Power iteration with two-sided bounds for the quantum dimer model on an open ladder of five rungs

The bonds ⟨ij⟩ are 1–2, 1–3, 2–4, 3–4, 3–5, 4–6, 5–6, 5–7, 6–8, 7–8, 7–9, 8–10, 9–10. The states are the coverings of all sites by disjoint bonds. Each way of re-pairing two dimers has amplitude −t, and adds v to the energy of the covering that allows it. Enclose the lowest eigenvalue E₀ for
  (a) t = 1; v = 2
  (b) t = 2; v = 1

Bounds are rounded outwards (lower ones down, upper ones up). Percentages come from the rounded numbers as printed.

(a) No off-diagonal element is positive, so by Perron–Frobenius some ground state is nonnegative and has every symmetry. Up to the site permutations (1 9)(2 10)(3 7)(4 8) and (1 10)(2 9)(3 8)(4 7)(5 6), the amplitudes (with their weights) are ψ₁ on [1–2 3–4 5–6 7–8 9–10] (1), ψ₂ on [1–2 3–4 5–6 7–9 8–10] (2), ψ₃ on [1–2 3–4 5–7 6–8 9–10] (2), ψ₄ on [1–2 3–5 4–6 7–9 8–10] (2), ψ₅ on [1–3 2–4 5–6 7–9 8–10] (1). The weight w counts the configurations that share an amplitude. H is symmetric for the squared norm Σ wψ², and ⟨H⟩ = Σ wψ(Hψ)/Σ wψ². On the amplitudes, H acts as
  (Hψ)₁ = 8ψ₁ − 2ψ₂ − 2ψ₃
  (Hψ)₂ = −ψ₁ + 6ψ₂ − ψ₄ − ψ₅
  (Hψ)₃ = −ψ₁ + 4ψ₃ − ψ₄
  (Hψ)₄ = −ψ₂ − ψ₃ + 4ψ₄
  (Hψ)₅ = −2ψ₂ + 4ψ₅

For any positive ψ, E₀ lies between the least and the greatest ratio Hψ/ψ (Collatz–Wielandt), taken entry by entry. A well-chosen constant minus H amplifies the ground state. Apply 8 − H repeatedly, removing common factors. Each row gives valid bounds, rounded outwards, with the first entry that sets each, and the best are kept:
ψ | Hψ | least ratio | greatest ratio
(1, 1, 1, 1, 1) | (4, 3, 2, 2, 2) | 2.0000 (ψ₃) | 4.0000 (ψ₁)
(4, 5, 6, 6, 6) | (10, 14, 14, 13, 14) | 2.1666 (ψ₄) | 2.8000 (ψ₂)
(22, 26, 34, 35, 34) | (56, 65, 79, 80, 84) | 2.2857 (ψ₄) | 2.5455 (ψ₁)
(120, 143, 193, 200, 188) | (288, 350, 452, 464, 466) | 2.3200 (ψ₄) | 2.4788 (ψ₅)
(336, 397, 546, 568, 519) | (802, 959, 1280, 1329, 1282) | 2.3397 (ψ₄) | 2.4702 (ψ₅)
The last ψ has ⟨H⟩ = 4603780/1938955 ≤ 2.3744.

Hence 2.3397 ≤ E₀ ≤ 2.3744, a gap of 2.1% of the trial energy's depth below the best unsymmetrized configuration (at 4). Numerically (uncertified) E₀ ≈ 2.3723, so the lower bound has 94% of the slack.

(b) Now
  (Hψ)₁ = 4ψ₁ − 4ψ₂ − 4ψ₃
  (Hψ)₂ = −2ψ₁ + 3ψ₂ − 2ψ₄ − 2ψ₅
  (Hψ)₃ = −2ψ₁ + 2ψ₃ − 2ψ₄
  (Hψ)₄ = −2ψ₂ − 2ψ₃ + 2ψ₄
  (Hψ)₅ = −4ψ₂ + 2ψ₅

Apply 5 − H repeatedly:
ψ | Hψ | least ratio | greatest ratio
(1, 1, 1, 1, 1) | (−4, −3, −2, −2, −2) | −4.0000 (ψ₁) | −2.0000 (ψ₃)
(9, 8, 7, 7, 7) | (−24, −22, −18, −16, −18) | −2.7500 (ψ₂) | −2.2857 (ψ₄)
(69, 62, 53, 51, 53) | (−184, −160, −134, −128, −142) | −2.6793 (ψ₅) | −2.5098 (ψ₄)
(529, 470, 399, 383, 407) | (−1360, −1228, −1026, −972, −1066) | −2.6192 (ψ₅) | −2.5378 (ψ₄)
The last ψ has ⟨H⟩ = −3870922/1499070 ≤ −2.5822.

Hence −2.6192 ≤ E₀ ≤ −2.5822, a gap of 0.81% of the trial energy's depth below the best unsymmetrized configuration (at 2). Numerically E₀ ≈ −2.5824, so the lower bound has over 99% of the slack.